18 + 4 unequal charges on the sphere S² with the Gaussian core exp(−3r²)

22 classical particles lie on the unit sphere in ℝ³: 18 of kind A with charge q = 1 and 4 of kind B with charge q = 2. A pair at chord distance r has the energy qq′ times exp(−3r²). Enclose the lowest total energy E₀.

Bounds are rounded outwards (lower ones down, upper ones up). Unless stated otherwise, gaps come from the printed bounds, and shares of the gap are rounded so that they add up.

With t = x·y = 1 − r²/2, two unit charges have f(t) = exp(6t − 6). The zonal polynomials of S² are P₁ = t, P₂ = (3t² − 1)/2, P₃ = (5t³ − 3t)/2, P₄ = (35t⁴ − 30t² + 3)/8, … By the addition theorem, Σ_ij z_i z_j P_k(t_ij) ≥ 0 for any weights z.

First take z = q. Then any h = Σ c_k P_k ≤ f with c₁, c₂, … ≥ 0 gives E₀ ≥ [676c₀ − 34h(1)]/2, as Σq = 26 and Σq² = 34. That is the Delsarte–Yudin problem for M = 338/17 ≈ 19.882 equal particles. If their low multipoles vanished, a particle's partners would have Σ t^j = M⟨t^j⟩ − 1, with the uniform average ⟨t^j⟩, that is −1, 5.6275, −1, 2.9765, −1, 1.8403, … The best h of degree m touches f at the nodes t of their Gauss or Radau rule, with weights w, and proves 17 Σ w f. The table uses the unrounded t and w.
m | t (w) | f(t) | lower bound
1 | −0.053 (18.88) | 0.001804 | 0.5
2 | −1 (4.68), 0.259 (14.21) | 6.144×10⁻⁶, 0.01171 | 2.82
3 | −0.606 (9.27), 0.480 (9.61) | 6.518×10⁻⁵, 0.04428 | 7.24
4 | −1 (2.02), −0.348 (9.4), 0.575 (7.46) | 6.144×10⁻⁶, 0.0003075, 0.07807 | 9.95
5 | −0.801 (4.88), −0.109 (8.03), 0.634 (5.97) | 2.027×10⁻⁵, 0.001292, 0.1112 | 11.464
6 | −1 (0.99), −0.656 (5.39), −0.003 (7.07), 0.653 (5.43) | 6.144×10⁻⁶, 4.829×10⁻⁵, 0.002435, 0.1246 | 11.810

A single h touches f at the same t for all pairs, whatever their charges. Instead give pairs of the kinds a and b their own h_ab = c_ab + Σ G_k[a, b] P_k ≤ f. If the matrices G_k are positive semidefinite, each multipole term T_k = ½ Σ_ij q_i q_j G_k[a_i, a_j] P_k(t_ij) is nonnegative, and E is a constant plus Σ_pairs qq′(f − h_ab) + Σ T_k. A certificate of degree 4, checked in interval arithmetic, is
h_AA = 0.05698 + 0.1558 P₁ + 0.1672 P₂ + 0.1232 P₃ + 0.0546 P₄
h_AB = 0.05217 + 0.1333 P₁ + 0.1405 P₂ + 0.0953 P₃ + 0.0358 P₄
h_BB = 0.04639 + 0.1141 P₁ + 0.1181 P₂ + 0.0739 P₃ + 0.0235 P₄
The G_k pass an exact positivity test, with determinants 7.9×10⁻⁶, 6.1×10⁻⁶, 2.2×10⁻⁵, 1.5×10⁻⁶. The constant is qq′c_ab for each pair, less ½q² Σ_k G_k[a, a] for each particle:
E₀ ≥ 153 × 0.05698 + 144 × 0.05217 + 24 × 0.04639 − 9 × 0.5008 − 8 × 0.3296 = 10.19978.

Semidefinite programs give the best certificates. The middle columns are the dual optimum's nearest shell with at least 0.05 partners, as t (partners), and are uncertified.
degree | A around A | A around B | B around B | lower bound | seconds
1 | −0.033 (17) | −0.065 (18) | −0.097 (3) | 0.5 | 0.05
2 | 0.286 (13.07) | 0.241 (12.74) | 0.197 (2.77) | 2.87 | 0.09
4 | 0.618 (7.26) | 0.54 (5.28) | 0.475 (2.59) | 10.21 | 0.2
6 | 0.722 (4.77) | 0.583 (4.35) | 0.511 (2.29) | 12.238 | 0.2
8 | 0.726 (4.7) | 0.604 (3.22) | 0.538 (2.68) | 12.3720 | 0.3
13 | 0.729 (4.59) | 0.602 (3.24) | 0.538 (2.67) | 12.3799 | 0.5
22 | 0.729 (4.6) | 0.602 (3.23) | 0.538 (2.67) | 12.3802 | 0.8

The best of 800 numerical descents (point group C2v) has its nearest pairs in these ranges (up to four in a row).
pairs | t (partners) | energy of all such pairs
A around A | 0.78 to 0.65 (4.56), 0.34 to 0.31 (1.33), 0.22 to 0.15 (2.78), 0.06 to −0.05 (1.78) | 8.45410
A around B | 0.63 to 0.55 (3.5), 0.04 to −0.003 (3.5), −0.07 to −0.13 (2), −0.29 (1) | 2.79349
B around B | 0.53 to 0.52 (2.5), −0.26 (0.5) | 1.16752
So 12.3802 ≤ E₀ ≤ 12.4152. Relative to the upper bound, the gap is 4.9% with a single h of degree 6, and with matrices 96% at degree 1, 77% at 2, 18% at 4, 1.4% at 6, 0.35% at 8, 0.28% at 13 and 0.28% at 22.

From unrounded values, the last gap comes from T₈ (18%), f − h on AA pairs (16%), f − h on AB pairs (12%), T₅ (10%) and other terms, each no larger (44% in all). In the degree-22 certificate, the top eigenvectors of G₁, G₂, …, times the charges, weight a B 1.7, 1.64, 1.53, 1.31, 0.95, 0.37, −0.57 times as much as an A, against the charge ratio 2.